10 + 4 unequal charges on the sphere S² with the inverse-cube repulsion 1/r³

14 classical particles lie on the unit sphere in ℝ³: 10 of kind A with charge q = 1 and 4 of kind B with charge q = 3. A pair at chord distance r has the energy qq′ times 1/r³. Enclose the lowest total energy E₀.

Bounds are rounded outwards (lower ones down, upper ones up). Unless stated otherwise, gaps come from the printed bounds, and shares of the gap are rounded so that they add up.

With t = x·y = 1 − r²/2, two unit charges have f(t) = 1/(2 − 2t)^(3/2). The zonal polynomials of S² are P₁ = t, P₂ = (3t² − 1)/2, P₃ = (5t³ − 3t)/2, P₄ = (35t⁴ − 30t² + 3)/8, … By the addition theorem, Σ_ij z_i z_j P_k(t_ij) ≥ 0 for any weights z.

First take z = q. Then any h = Σ c_k P_k ≤ f with c₁, c₂, … ≥ 0 gives E₀ ≥ [484c₀ − 46h(1)]/2, as Σq = 22 and Σq² = 46. That is the Delsarte–Yudin problem for M = 242/23 ≈ 10.522 equal particles. If their low multipoles vanished, a particle's partners would have Σ t^j = M⟨t^j⟩ − 1, with the uniform average ⟨t^j⟩, that is −1, 2.5072, −1, 1.1043, −1, … The best h of degree m touches f at the nodes t of their Gauss or Radau rule, with weights w, and proves 23 Σ w f. The table uses the unrounded t and w.
m | t (w) | f(t) | lower bound
1 | −0.105 (9.52) | 0.3044 | 66.6
2 | −1 (2.28), 0.177 (7.24) | 0.1250, 0.4734 | 85.4
3 | −0.658 (4.31), 0.351 (5.22) | 0.1656, 0.6766 | 97.5
4 | −1 (0.71), −0.517 (4.1), 0.387 (4.72) | 0.1250, 0.1892, 0.7359 | 99.7

A single h touches f at the same t for all pairs, whatever their charges. Instead give pairs of the kinds a and b their own h_ab = c_ab + Σ G_k[a, b] P_k ≤ f. If the matrices G_k are positive semidefinite, each multipole term T_k = ½ Σ_ij q_i q_j G_k[a_i, a_j] P_k(t_ij) is nonnegative, and E is a constant plus Σ_pairs qq′(f − h_ab) + Σ T_k. A certificate of degree 4, checked in interval arithmetic, is
h_AA = 0.8722 + 1.667 P₁ + 1.539 P₂ + 1.031 P₃ + 0.41 P₄
h_AB = 0.7467 + 1.219 P₁ + 0.943 P₂ + 0.486 P₃ + 0.137 P₄
h_BB = 0.6226 + 0.892 P₁ + 0.578 P₂ + 0.23 P₃ + 0.046 P₄
The G_k pass an exact positivity test, with determinants 0.0010, 0.00029, 0.00093, 9.1×10⁻⁵. The constant is qq′c_ab for each pair, less ½q² Σ_k G_k[a, a] for each particle:
E₀ ≥ 45 × 0.8722 + 120 × 0.7467 + 54 × 0.6226 − 5 × 4.647 − 18 × 1.746 = 107.8104.

Semidefinite programs give the best certificates. The middle columns are the dual optimum's nearest shell with at least 0.05 partners, as t (partners), and are uncertified.
degree | A around A | A around B | B around B | lower bound | seconds
1 | −0.006 (9) | −0.098 (10) | −0.198 (3) | 67.2 | 0.06
2 | 0.313 (6.09) | 0.186 (8.43) | 0.035 (1.93) | 87.1 | 0.08
4 | 0.609 (3.51) | 0.419 (5.07) | 0.154 (1.64) | 107.91 | 0.1
5 | 0.637 (2.67) | 0.437 (5.63) | 0.143 (0.99) | 109.51 | 0.1
6 | 0.622 (2.66) | 0.458 (5.4) | 0.214 (0.66) | 109.995 | 0.2
10 | 0.624 (2.61) | 0.459 (5.44) | 0.209 (0.61) | 110.054 | 0.4
18 | 0.624 (2.61) | 0.46 (5.44) | 0.209 (0.61) | 110.055 | 0.7

The best of 800 numerical descents (point group C2) has its nearest pairs in these ranges (up to four in a row).
pairs | t (partners) | energy of all such pairs
A around A | 0.66 to 0.6 (3), 0.02 to −0.19 (2.8), −0.29 (0.4), −0.52 to −0.53 (0.8) | 30.473
A around B | 0.51 to 0.4 (4.5), −0.21 to −0.25 (1.5), −0.34 to −0.37 (1.5), −0.43 (0.5) | 62.753
B around B | 0.24 (1), 0.001 (0.5), −0.47 (1), −0.95 (0.5) | 17.525
So 110.055 ≤ E₀ ≤ 110.751. Relative to the upper bound, the gap is 10% with a single h of degree 4, and with matrices 39% at degree 1, 21% at 2, 2.6% at 4, 1.1% at 5, 0.68% at 6, 0.63% at 10 and 0.63% at 18.

From unrounded values, the last gap comes from T₁ (16%), f − h on BB pairs (16%), T₄ (15%), f − h on AB pairs (14%) and other terms, each no larger (39% in all). In the degree-18 certificate, the top eigenvectors of G₁, G₂, …, times the charges, weight a B 2.09, 1.72, 1.29, 0.77, 0.09, −1.08 times as much as an A, against the charge ratio 3.